The third gap of the optical superlattice 6 cos 6x − 6 cos 8x + 4 cos 10x

An atom on the infinite line has H = −d²/dx² + V with V = 6 cos 6x − 6 cos 8x + 4 cos 10x, of period π, in recoil units. Bound the gap between bands 3 and 4.

Bounds are rounded outwards (lower ones down, upper ones up). Percentages, and bounds on the gap for this V, come from the printed numbers.

V is even, so by Floquet theory gap n lies between the levels aₙ and bₙ that grow out of cos nx and sin nx. Here they are a₃ and b₃, of antiperiod π. Adding the amplitudes gives V ≥ v = −16.

a₃ is the second level among cos x, cos 3x, cos 5x, …, where
V cos x = 3 cos 5x − cos 9x + 2 cos 11x
V cos 3x = 3 cos 3x − 3 cos 5x + 2 cos 7x + 3 cos 9x − 3 cos 11x + 2 cos 13x
V cos 5x = 3 cos x − 3 cos 3x + 2 cos 5x + 3 cos 11x − 3 cos 13x + 2 cos 15x
Twice the mean of f(H − E)g, for f and g up to cos 5x, is the matrix

  [1 − E, 0, 3]
  [0, 12 − E, −3]
  [3, −3, 27 − E]

At E = 11.46 its pivots in Gaussian elimination (exact in sign) are −10.5, 0.540 and −0.266. As two are negative, min–max gives a₃ < 11.46. On the omitted waves H − E ≥ q² + v − E, where q ≥ 7 is the wave number. So the Schur complement is at least the matrix minus Σ uuᵀ/(q² + v − E), with u each wave's column of couplings. For the lower bound take E = 11.04:

omitted | u | denominator
cos 7x | (0, 2, 0) | 49 − 16 − 11.04 = 21.96
cos 9x | (−1, 3, 0) | 81 − 16 − 11.04 = 53.96
cos 11x | (2, −3, 3) | 121 − 16 − 11.04 = 93.96
cos 13x | (0, 2, −3) | 169 − 16 − 11.04 = 141.96
cos 15x | (0, 0, 2) | 225 − 16 − 11.04 = 197.96

The entries that change are
(1, 1): −10.04 − 1/53.96 − 4/93.96 ≈ −10.1011
(1, 2): 0 + 3/53.96 + 6/93.96 ≈ 0.1195
(1, 3): 3 − 6/93.96 ≈ 2.9361
(2, 2): 0.96 − 4/21.96 − 9/53.96 − 9/93.96 − 4/141.96 ≈ 0.4871
(2, 3): −3 + 9/93.96 + 6/141.96 ≈ −2.8619
(3, 3): 15.96 − 9/93.96 − 9/141.96 − 4/197.96 ≈ 15.7806

The pivots become −10.1, 0.489 and 0.272. As only one is negative, a₃ ≥ 11.04.

b₃ is the second level among sin x, sin 3x, sin 5x, …, where
V sin x = −3 sin 5x + 6 sin 7x − 5 sin 9x + 2 sin 11x
V sin 3x = −3 sin 3x + 3 sin 5x − 2 sin 7x + 3 sin 9x − 3 sin 11x + 2 sin 13x
V sin 5x = −3 sin x + 3 sin 3x − 2 sin 5x + 3 sin 11x − 3 sin 13x + 2 sin 15x
Up to sin 5x the matrix is

  [1 − E, 0, −3]
  [0, 6 − E, 3]
  [−3, 3, 23 − E]

At E = 5.54 its pivots are −4.54, 0.460 and −0.123. As two are negative, b₃ < 5.54. For the lower bound take E = 5.28:

omitted | u | denominator
sin 7x | (6, −2, 0) | 49 − 16 − 5.28 = 27.72
sin 9x | (−5, 3, 0) | 81 − 16 − 5.28 = 59.72
sin 11x | (2, −3, 3) | 121 − 16 − 5.28 = 99.72
sin 13x | (0, 2, −3) | 169 − 16 − 5.28 = 147.72
sin 15x | (0, 0, 2) | 225 − 16 − 5.28 = 203.72

The entries that change are
(1, 1): −4.28 − 36/27.72 − 25/59.72 − 4/99.72 ≈ −6.03743
(1, 2): 0 + 12/27.72 + 15/59.72 + 6/99.72 ≈ 0.74424
(1, 3): −3 − 6/99.72 ≈ −3.06017
(2, 2): 0.72 − 4/27.72 − 9/59.72 − 9/99.72 − 4/147.72 ≈ 0.30767
(2, 3): 3 + 9/99.72 + 6/147.72 ≈ 3.13087
(3, 3): 17.72 − 9/99.72 − 9/147.72 − 4/203.72 ≈ 17.54919

The pivots become −6.04, 0.399 and 0.116. As only one is negative, b₃ ≥ 5.28.

So 5.5 ≤ a₃ − b₃ ≤ 6.18. With other numbers of waves in each sector:

waves | b₃ | a₃ | uncertainty/gap | time
2 | [4.5, 6.1] | [7.9, 12.1] | 99% | 3 ms
3 | [5.28, 5.54] | [11.04, 11.46] | 12% | 2 ms
4 | [5.28, 5.51] | [11.12, 11.35] | 7.9% | 2 ms
5 | [5.30, 5.44] | [11.159, 11.230] | 3.6% | 2 ms
6 | [5.315, 5.358] | [11.168, 11.181] | 0.96% | 2 ms
7 | [5.3195, 5.3208] | [11.16926, 11.17008] | 0.036% | 2 ms
8 | [5.31962, 5.31990] | [11.16931, 11.16944] | 0.0070% | 2 ms
9 | [5.31963, 5.31976] | [11.169315, 11.169413] | 0.0039% | 2 ms
10 | [5.319637, 5.319666] | [11.1693196, 11.1693292] | 0.00066% | 3 ms

The gap therefore lies in [5.8496536, 5.8496922].

Perturbatively, a₃ − b₃ is about twice the amplitude for scattering from wave number −3 to 3. Keeping only forward steps:
−3 → 3: 3
Twice that is about 6.00, which is 1.03 times the true value.

Changing one amplitude:

amplitude of cos 10x | a₃ − b₃
−4 | [5.74, 5.75]
0 | [5.84, 5.85]
2 | [5.85, 5.86]
4 | [5.84, 5.85]
8 | [5.77, 5.78]
12 | [5.63, 5.64]